A ground-state mean from energy bounds: an Ising–XXZ model on a triangle with a tail

Each site has a spin ½ with Pauli matrices X, Y, Z, and a string is a product of these. Enclose ⟨O⟩ in any ground state, for
  (a) H = −2Z₁Z₂ − 2Z₁Z₃ − 2Z₂Z₃ − 2Z₃Z₄ + X₂X₃ + Y₂Y₃
    O = −X₂X₃
  (b) H = 2Z₁Z₂ + 2Z₁Z₃ + 2Z₂Z₃ + 2Z₃Z₄ + 3X₁X₂ + 3Y₁Y₂ + 2X₃X₄ + 2Y₃Y₄
    O = −Z₁Z₂ − Z₁Z₃ − Z₂Z₃ − Z₃Z₄
  (c) H = −Z₁Z₂ + 2Z₁Z₃ + 2Z₂Z₃ − Z₃Z₄ + X₂X₃ + Y₂Y₃
    O = −X₂X₃

Bounds are rounded outwards (lower ones down, upper ones up). Percentages come from the rounded numbers as printed.

(a) For an upper bound, take the uniform mixture with Z₁Z₂ = Z₁Z₃ = Z₃Z₄ = 1. Only products of the fixed strings have nonzero means, so ⟨Z₂Z₃⟩ = 1, ⟨X₂X₃⟩ = ⟨Y₂Y₃⟩ = 0. This gives ⟨H⟩ = −2 − 2 − 2 − 2 = −8.

If K = H + λO has ⟨K⟩ ≥ L in every state, then in a ground state λ⟨O⟩ is at least L minus the trial energy.

For λ = 1, K = −2Z₁Z₂ − 2Z₁Z₃ − 2Z₂Z₃ − 2Z₃Z₄ + Y₂Y₃. On any set of mutually anticommuting strings P, Σ⟨P⟩² ≤ 1, because the operator Σ⟨P⟩P has the mean Σ⟨P⟩² and squares to that same number. These inequalities can be added with weights. The weighted sets
  1 × {Z₂Z₃}
  1 × {Z₁Z₂, Y₂Y₃}
  1 × {Z₁Z₃, Y₂Y₃}
  1 × {Z₃Z₄, Y₂Y₃}
add up to ⟨Z₁Z₂⟩² + ⟨Z₁Z₃⟩² + ⟨Z₂Z₃⟩² + ⟨Z₃Z₄⟩² + 3⟨Y₂Y₃⟩² ≤ 4. By Cauchy–Schwarz, with each squared coupling divided by its coefficient in that sum,
  ⟨K⟩² ≤ 4·(4 + 4 + 4 + 4 + 1/3) = 196/3,
so ⟨O⟩ ≥ (−√(196/3) + 8) ≥ −0.083.

For λ = −3, K = −2Z₁Z₂ − 2Z₁Z₃ − 2Z₂Z₃ − 2Z₃Z₄ + 4X₂X₃ + Y₂Y₃. The weighted sets
  5 × {Z₁Z₂, X₂X₃}
  5 × {Z₁Z₃, X₂X₃}
  4 × {Z₂Z₃}
  2 × {Z₃Z₄, X₂X₃}
  3 × {Z₃Z₄, Y₂Y₃}
add up to 5⟨Z₁Z₂⟩² + 5⟨Z₁Z₃⟩² + 4⟨Z₂Z₃⟩² + 5⟨Z₃Z₄⟩² + 12⟨X₂X₃⟩² + 3⟨Y₂Y₃⟩² ≤ 19. By Cauchy–Schwarz,
  ⟨K⟩² ≤ 19·(4/5 + 4/5 + 4/4 + 4/5 + 16/12 + 1/3) = 1444/15,
so ⟨O⟩ ≤ (√(1444/15) − 8)/3 ≤ 0.604.

Hence −0.083 ≤ ⟨O⟩ ≤ 0.604, which is 34% of [−1, 1]. Numerically (uncertified) ⟨O⟩ ≈ 0.000.

(b) For an upper bound, take the state with X₁X₂ = Y₁Y₂ = X₃X₄ = Y₃Y₄ = −1. Then ⟨Z₁Z₂⟩ = ⟨Z₃Z₄⟩ = −1, ⟨Z₁Z₃⟩ = ⟨Z₂Z₃⟩ = 0. This gives ⟨H⟩ = 2·(−1) + 2·(−1) + 3·(−1) + 3·(−1) + 2·(−1) + 2·(−1) = −14.

For λ = 2, K = 3X₁X₂ + 3Y₁Y₂ + 2X₃X₄ + 2Y₃Y₄. The weighted sets
  3 × {X₁X₂}
  3 × {Y₁Y₂}
  2 × {X₃X₄}
  2 × {Y₃Y₄}
add up to 3⟨X₁X₂⟩² + 3⟨Y₁Y₂⟩² + 2⟨X₃X₄⟩² + 2⟨Y₃Y₄⟩² ≤ 10. By Cauchy–Schwarz,
  ⟨K⟩² ≤ 10·(9/3 + 9/3 + 4/2 + 4/2) = 100,
so ⟨O⟩ ≥ (−√100 + 14)/2 ≥ 2.000.

For λ = −3, K = 5Z₁Z₂ + 5Z₁Z₃ + 5Z₂Z₃ + 5Z₃Z₄ + 3X₁X₂ + 3Y₁Y₂ + 2X₃X₄ + 2Y₃Y₄. The weighted sets
  5 × {Z₁Z₂}
  4 × {Z₁Z₃, X₁X₂}
  3 × {Z₁Z₃, Y₁Y₂}
  1 × {Z₂Z₃, Y₁Y₂}
  3 × {Z₂Z₃, X₃X₄}
  5 × {Z₃Z₄}
  3 × {Z₂Z₃, Y₃Y₄}
add up to 5⟨Z₁Z₂⟩² + 7⟨Z₁Z₃⟩² + 7⟨Z₂Z₃⟩² + 5⟨Z₃Z₄⟩² + 4⟨X₁X₂⟩² + 4⟨Y₁Y₂⟩² + 3⟨X₃X₄⟩² + 3⟨Y₃Y₄⟩² ≤ 24. By Cauchy–Schwarz,
  ⟨K⟩² ≤ 24·(25/5 + 25/7 + 25/7 + 25/5 + 9/4 + 9/4 + 4/3 + 4/3) = 4084/7,
so ⟨O⟩ ≤ (√(4084/7) − 14)/3 ≤ 3.385.

Hence 2.000 ≤ ⟨O⟩ ≤ 3.385, which is 17% of [−4, 4]. Numerically ⟨O⟩ ≈ 2.000.

(c) For an upper bound, take these blocks side by side (unnormalized, with Z = 1 on ↑):
  |↓↑↓⟩ − 4|↓↓↑⟩ on sites 1, 2 and 3, with ⟨Z₃⟩ = ⟨Z₁Z₂⟩ = 15/17, ⟨Z₁Z₃⟩ = −15/17, ⟨X₂X₃⟩ = ⟨Y₂Y₃⟩ = −8/17, ⟨Z₂Z₃⟩ = −1
  |↑⟩ on site 4, with ⟨Z₄⟩ = 1
A term's mean is the product of its parts' means in the blocks. This gives ⟨H⟩ = −15/17 + 2·(−15/17) + 2·(−1) − 15/17 − 8/17 − 8/17 = −110/17 ≤ −6.4705.

For λ = 1/2, K = −Z₁Z₂ + 2Z₁Z₃ + 2Z₂Z₃ − Z₃Z₄ + (1/2)X₂X₃ + Y₂Y₃. The weighted sets
  2 × {Z₁Z₂, X₂X₃}
  1 × {Z₁Z₃, X₂X₃}
  4 × {Z₂Z₃}
  3 × {Z₁Z₃, Y₂Y₃}
  2 × {Z₃Z₄, Y₂Y₃}
add up to 2⟨Z₁Z₂⟩² + 4⟨Z₁Z₃⟩² + 4⟨Z₂Z₃⟩² + 2⟨Z₃Z₄⟩² + 3⟨X₂X₃⟩² + 5⟨Y₂Y₃⟩² ≤ 12. By Cauchy–Schwarz,
  ⟨K⟩² ≤ 12·(1/2 + 4/4 + 4/4 + 1/2 + (1/4)/3 + 1/5) = 197/5,
so ⟨O⟩ ≥ (−√(197/5) + 6.4705)/(1/2) ≥ 0.387.

For λ = −1/2, K = −Z₁Z₂ + 2Z₁Z₃ + 2Z₂Z₃ − Z₃Z₄ + (3/2)X₂X₃ + Y₂Y₃. The weighted sets
  3 × {Z₁Z₂, X₂X₃}
  4 × {Z₁Z₃, X₂X₃}
  5 × {Z₂Z₃}
  2 × {Z₁Z₃, Y₂Y₃}
  3 × {Z₃Z₄, Y₂Y₃}
add up to 3⟨Z₁Z₂⟩² + 6⟨Z₁Z₃⟩² + 5⟨Z₂Z₃⟩² + 3⟨Z₃Z₄⟩² + 7⟨X₂X₃⟩² + 5⟨Y₂Y₃⟩² ≤ 17. By Cauchy–Schwarz,
  ⟨K⟩² ≤ 17·(1/3 + 4/6 + 4/5 + 1/3 + (9/4)/7 + 1/5) = 3791/84,
so ⟨O⟩ ≤ (√(3791/84) − 6.4705)/(1/2) ≤ 0.495.

Hence 0.387 ≤ ⟨O⟩ ≤ 0.495, which is 5.4% of [−1, 1]. Numerically ⟨O⟩ ≈ 0.447.